28 free fermions in a floor plan of eleven rectangles

· A B ·
C D E ·
F G H I
· J K ·

The lettered columns are 1, 1, 1 and 2 wide, and the rows, from the top, 2, 3, 1 and 2 high. Spinless fermions fill the lowest 28 levels λₙ of the continuum −∇² in their union, which has hard walls. Bound each level and the total energy. Do these levels obey Pólya's conjecture?

Bounds are rounded outwards (lower ones down, upper ones up), and the levels' ratios to Pólya's bound are rounded down. Gaps and percentages come from the printed bounds.

With area 22, the Li–Yau bound on the sum is 2π×28²/22 ≥ 223.9. Cutting the region into rectangles, and freeing each side that isn't entirely wall, lowers every level. A rectangle's levels are π² times the sum of (half-waves/length)² along x and y:

piece | size | hard on | levels/π²
AB | 2×2 | left, right, top | (1/2)² + (1/4)² = 5/16; (1/2)² + (3/4)² = 13/16; 1 + (1/4)² = 17/16; 1 + (3/4)² = 25/16; too high: (1/2)² + (5/4)² = 29/16
CDE | 3×3 | left, right | (1/3)² + 0 = 1/9; (1/3)² + (1/3)² = 2/9; (2/3)² + 0 = 4/9; (1/3)² + (2/3)² = 5/9; (2/3)² + (1/3)² = 5/9; (2/3)² + (2/3)² = 8/9; 1 + 0 = 1; (1/3)² + 1 = 10/9; 1 + (1/3)² = 10/9; (2/3)² + 1 = 13/9; 1 + (2/3)² = 13/9; too high: (4/3)² + 0 = 16/9
FGH | 3×1 | left | (1/6)² + 0 = 1/36; (1/2)² + 0 = 1/4; (5/6)² + 0 = 25/36; (1/6)² + 1 = 37/36; (1/2)² + 1 = 5/4; (7/6)² + 0 = 49/36; (5/6)² + 1 = 61/36; too high: (3/2)² + 0 = 9/4
I | 2×1 | right, bottom, top | (1/4)² + 1 = 17/16; (3/4)² + 1 = 25/16; too high: (5/4)² + 1 = 41/16
JK | 2×2 | left, right, bottom | (1/2)² + (1/4)² = 5/16; (1/2)² + (3/4)² = 13/16; 1 + (1/4)² = 17/16; 1 + (3/4)² = 25/16; too high: (1/2)² + (5/4)² = 29/16

Hard partitions raise every level:

piece | size | levels/π²
AB, JK | 2×2 | (1/2)² + (1/2)² = 1/2; (1/2)² + 1 = 5/4; 1 + (1/2)² = 5/4; 1 + 1 = 2; too high: (1/2)² + (3/2)² = 5/2
CDEFGH | 3×4 | (1/3)² + (1/4)² = 25/144; (1/3)² + (1/2)² = 13/36; (2/3)² + (1/4)² = 73/144; (1/3)² + (3/4)² = 97/144; (2/3)² + (1/2)² = 25/36; (2/3)² + (3/4)² = 145/144; 1 + (1/4)² = 17/16; (1/3)² + 1 = 10/9; 1 + (1/2)² = 5/4; (2/3)² + 1 = 13/9; 1 + (3/4)² = 25/16; (1/3)² + (5/4)² = 241/144; (4/3)² + (1/4)² = 265/144; 1 + 1 = 2; (2/3)² + (5/4)² = 289/144; (4/3)² + (1/2)² = 73/36; (4/3)² + (3/4)² = 337/144; (1/3)² + (3/2)² = 85/36; too high: 1 + (5/4)² = 41/16
I | 2×1 | (1/2)² + 1 = 5/4; 1 + 1 = 2; too high: (3/2)² + 1 = 13/4

Crouzeix–Raviart levels μₙ on triangles of diameter at most h give 1/λₙ ≤ 1/μₙ + (0.1893h)² (Liu). This proves λ₃₀ ≥ 22.2, which lets the Lehmann–Goerisch method turn 29 piecewise polynomial Ritz functions into lower bounds. Level by level, there are four lower bounds and two upper ones:

n | ≥ cut | ≥ enclosing 5×8 box | ≥ Liu | ≥ Lehmann | ≤ Ritz | ≤ partitioned
1 | 0.27 | 0.54 | 1.47 | 1.4864 | 1.4865 | 1.72
2 | 1.09 | 1.01 | 2.45 | 2.4723 | 2.4724 | 3.57
3 | 2.19 | 1.73 | 3.37 | 3.3967 | 3.3968 | 4.94
4 | 2.46 | 1.78 | 4.23 | 4.2583 | 4.2584 | 4.94
5 | 3.08 | 2.19 | 4.87 | 4.9064 | 4.9065 | 5.01
6 | 3.08 | 2.86 | 5.65 | 5.6984 | 5.6985 | 6.65
7 | 4.38 | 2.96 | 6.12 | 6.1755 | 6.1756 | 6.86
8 | 5.48 | 3.70 | 7.73 | 7.8144 | 7.8145 | 9.94
9 | 5.48 | 4.04 | 8.05 | 8.1482 | 8.1484 | 10.49
10 | 6.85 | 4.16 | 9.23 | 9.3467 | 9.3469 | 10.97
11 | 8.01 | 4.25 | 10.10 | 10.2206 | 10.2207 | 12.34
12 | 8.01 | 4.94 | 10.36 | 10.4692 | 10.4693 | 12.34
13 | 8.77 | 5.43 | 11.07 | 11.2004 | 11.2005 | 12.34
14 | 9.86 | 5.94 | 11.27 | 11.4036 | 11.4038 | 12.34
15 | 10.14 | 6.02 | 11.64 | 11.7839 | 11.7840 | 12.34
16 | 10.48 | 6.47 | 12.16 | 12.3224 | 12.3226 | 12.34
17 | 10.48 | 6.93 | 13.18 | 13.3695 | 13.3696 | 14.26
18 | 10.48 | 7.13 | 13.47 | 13.6828 | 13.6829 | 15.43
19 | 10.96 | 7.40 | 14.22 | 14.4328 | 14.4330 | 16.52
20 | 10.96 | 7.70 | 15.40 | 15.6621 | 15.6625 | 18.17
21 | 12.33 | 7.95 | 15.82 | 16.1370 | 16.1373 | 19.74
22 | 13.43 | 8.78 | 16.60 | 16.8763 | 16.8767 | 19.74
23 | 14.25 | 9.10 | 17.45 | 17.7447 | 17.7454 | 19.74
24 | 14.25 | 9.13 | 17.82 | 18.1378 | 18.1383 | 19.74
25 | 15.42 | 10.02 | 18.38 | 18.7152 | 18.7161 | 19.81
26 | 15.42 | 10.17 | 19.21 | 19.5890 | 19.5905 | 20.02
27 | 15.42 | 10.26 | 19.38 | 19.7380 | 19.7394 | 23.10
28 | 16.72 | 10.48 | 20.74 | 21.1444 | 21.1507 | 23.31

Below, bracketing sums the cut and partitioned columns, and the finer Liu row and the last row sum theirs. The other rows are separate runs. Rows with a polynomial degree use Lehmann–Goerisch and Ritz, on meshes that are plain or graded towards the re-entrant corners. Liu's totals are compared with the last upper bound.

method | size | total ≥ | total ≤ | gap/upper | time
bracketing | 5 and 4 pieces | 249 | 369 | 33% | –
Liu, h = 0.53 | 788 edges | 266.7 | – | 18% | 90 ms
Liu, h = 0.13 | 12944 edges | 321.4 | – | 1.5% | 3.0 s
degree 2 | 245 functions | no bound, as Ritz value 29 is 23.66 | 345.7 | – | 20 ms
degree 3 | 571 functions | 315 | 328 | 4.0% | 70 ms
degree 3, graded | 1033 functions | 320.1 | 327.2 | 2.2% | 0.1 s
degree 5, graded | 4251 functions | 326.333 | 326.348 | 0.0046% | 0.5 s

Pólya's λₙ ≥ 4πn/22 holds for all 28: in order, the levels are at least 2.60, 2.16, 1.98, 1.86, 1.71, 1.66, 1.54, 1.71, 1.58, 1.63, 1.62, 1.52, 1.50, 1.42, 1.37, 1.34, 1.37, 1.33, 1.32, 1.37, 1.34, 1.34, 1.35, 1.32, 1.31, 1.31, 1.27, 1.32 times as high. Summed, it would give 231.9, or 71% of the last upper bound.